Error bounds on the dipole moment μ_z of PbSe

PbSe has a bond of 2.43 Å, with z pointing from Pb to Se. Ĥ is the Coulomb Hamiltonian of 10 electrons (46 more are frozen) in 8 orbitals: 10σ² 11σ² 12σ² 6π⁴ of Hartree–Fock (RHF) in def2-TZVP (whose core potential replaces a further 60 electrons, not counted in the labels), and the span of their 3 most occupied MP2 natural virtuals. Its rounded integrals define a finite-basis problem, not the continuum one. Energies are in mEh, with totals counted from E(RHF) = −2591.734 Eh. The Fock levels are 10σ −831, 11σ −586, 12σ −334, 6π −317, 7π 103 and 13σ 262. Percentages are uncertified weights of vectors in excitations i → a of the RHF determinant (only the largest are listed).

ψ is the lowest of 328 ¹A₁ states (in C₂v), and A is the dipole moment μ_z, Σqz over all charges q, about the centre of nuclear charge (in D). Operators are projected on these states. Enclose ⟨A⟩ in ψ from the means E, a and standard deviations σ, Δ of Ĥ, A in trial states φ: the normalized Møller–Plesset wavefunctions through a given order. A sharp floor under the second level may be used. Bounds are rounded outwards. Widths are taken from the printed bounds; other table entries, intermediate steps and diagnostics use unrounded values.

As an exception, ratios quoted in the text come from the printed numbers. Bounds on sin θ are rounded up, and the worst-case cos θ down.

The one-electron matrix of A has the rounded eigenvalues −11.48, −8.51 (×2), −5.85, 0.19, 1 (×2), 7.19, and the frozen electrons add 35.14. Filling the unrounded ones from either end with 5 pairs gives A₋ = −33.2 ≤ A ≤ A₊ = 42.3. Shell by shell, RHF gives 35.136 (frozen electrons) − 2×5.964 (10σ) + 2×0.564 (11σ) − 2×2.347 (12σ) − 4×6.164 (6π) ≈ −5.01. The determinant's Δ² = 4×4.10² (6π → 7π) + 2×5.70² (12σ → 13σ) + … ≈ 11.5², and its σ² = 245² is 34% 12σ 6π → 7π 13σ, 32% 6π² → 7π² and 9.1% 12σ² → 13σ². The second ¹A₁ level (93% 6π → 7π), rounded down, is β = 127. A verified Cholesky factorization of Ĥ − β plus a rank-one term proves that only ψ lies below it (this step needs the whole matrix, and is not timed below).

Write ψ = φ cos θ + χ sin θ, with χ ⊥ φ. Any admixture of levels above β adds to the spread of φ's energy, so (Temple, Eckart) tan θ ≤ σ/(β − E), which for order 1 is 110.0/(127 + 55.6): at worst, sin θ = 0.516 and cos θ = 0.8565. If B ⪰ 0 has mean b in φ, Cauchy–Schwarz gives ⟨B⟩ ≥ ⟨ψ|B|φ⟩²/b ≥ (b cos θ − Δ sin θ)²/b for a positive bracket (Weinhold). Here a = −4.60 and Δ = 9.235. For B = A + 33.2 the bracket is 28.60×0.8565 − 9.235×0.516 = 19.73, so ⟨A⟩ ≥ −33.2 + 19.73²/28.60 ≈ −19.6. For B = 42.3 − A the bracket is 46.90×0.8565 − 9.235×0.516 = 35.40, so ⟨A⟩ ≤ 42.3 − 35.40²/46.90 ≈ 15.6.

The same steps for each trial state, with the milliseconds taken to find it, give:
φ | dimension | ms | E | σ | a | Δ | sin θ ≤ | lower | upper
RHF | 1 | <0.1 | 0.0 | 245 | −5.01 | 11.5 | 0.888 | −33.0 | 39.5
order 1 | 44 | 0.2 | −55.6 | 110 | −4.60 | 9.24 | 0.516 | −19.6 | 15.6
order 2 | 251 | 0.2 | −61.8 | 57.7 | −4.00 | 9.01 | 0.293 | −11.4 | 4.9
order 3 | 328 | 0.3 | −63.3 | 32.7 | −4.32 | 8.89 | 0.170 | −8.1 | 0.0
order 4 | 328 | 0.3 | −63.7 | 18.7 | −4.16 | 8.89 | 0.0975 | −6.2 | −2.0
order 6 | 328 | 0.4 | −63.9 | 5.49 | −4.19 | 8.87 | 0.0288 | −4.8 | −3.6
order 8 | 328 | 0.5 | −63.9 | 1.29 | −4.20 | 8.86 | 0.00678 | −4.33 | −4.07

The RHF value, −5.012, is first excluded by order 6, and order 8 proves that correlation in this space raises ⟨A⟩ by 0.68 to 0.95 D. ⟨A⟩ is negative, as order 4 is the first to prove, so that the Se end is the negative one. The width at order 8 is 32% of 0.812, the distance from RHF's −5.012 to the uncertified true −4.200.

Diagonalization (uncertified) gives E₀ = −63.87 and ⟨A⟩ = −4.200, and locates the slack. For some of the trial states, the table compares the bound on sin θ that an exact E₀ would allow with the true value, and then shows what the error χ is made of and how much it changes ⟨A⟩:
φ | E − E₀ | Eckart's √((E − E₀)/(β − E₀)) | true sin θ | χ | unsigned cosine of χ and (A − a)φ | linear term, sin 2θ ⟨χ, Aφ⟩ | ⟨A⟩ − a
order 1 | 8.3 | 0.21 | 0.10 | 39% singles | 0.19 | 0.35 | 0.40
order 2 | 2.1 | 0.11 | 0.048 | 45% doubles | 0.26 | −0.22 | −0.20
order 3 | 0.61 | 0.057 | 0.027 | 36% singles | 0.24 | 0.11 | 0.12
order 4 | 0.19 | 0.032 | 0.014 | 50% doubles | 0.18 | −0.043 | −0.040
order 6 | 0.016 | 0.0092 | 0.0040 | 51% doubles | 0.14 | −0.010 | −0.0098

At order 2, the bound on sin θ is 6.1 times the truth: it allows for an error only 191 above E₀, while the root-mean-square excitation is 1210.

With order 8's sin θ ≤ 0.00678, other observables are bounded too:
observable | range | RHF | a | Δ | lower | upper
quadrupole moment Θ_zz, ½Σq(3z² − r²) over all charges q, about the centre of nuclear charge (in ea₀²) | [−40.9, 46.1] | −4.34 | −3.07 | 11.8 | −3.23 | −2.90
spatial extent, Σr² over the 10 active electrons, about the centre of nuclear charge (in a₀²) | [106.5, 167.5] | 140.73 | 140.04 | 8.34 | 139.92 | 140.16

Varying Pb–Se, with new orbitals, order 8 gives:
Pb–Se | β − E | σ | sin θ ≤ | range | a | Δ | lower | upper
2.10 Å | 249 | 0.212 | 0.000851 | [−32, 36.7] | −2.340 | 8.43 | −2.355 | −2.325
2.43 Å | 191 | 1.29 | 0.00678 | [−33.2, 42.3] | −4.20 | 8.86 | −4.33 | −4.07
2.80 Å | 138 | 71.0 | 0.459 | [−35.6, 48.5] | −5.8 | 9.43 | −19.1 | 13.0
3.30 Å | 139 | 47.9 | 0.327 | [−42, 51] | −8.5 | 9.67 | −17.8 | 3.7
3.90 Å | 111 | 2.37 | 0.0214 | [−54, 50] | −9.64 | 9.98 | −10.09 | −9.19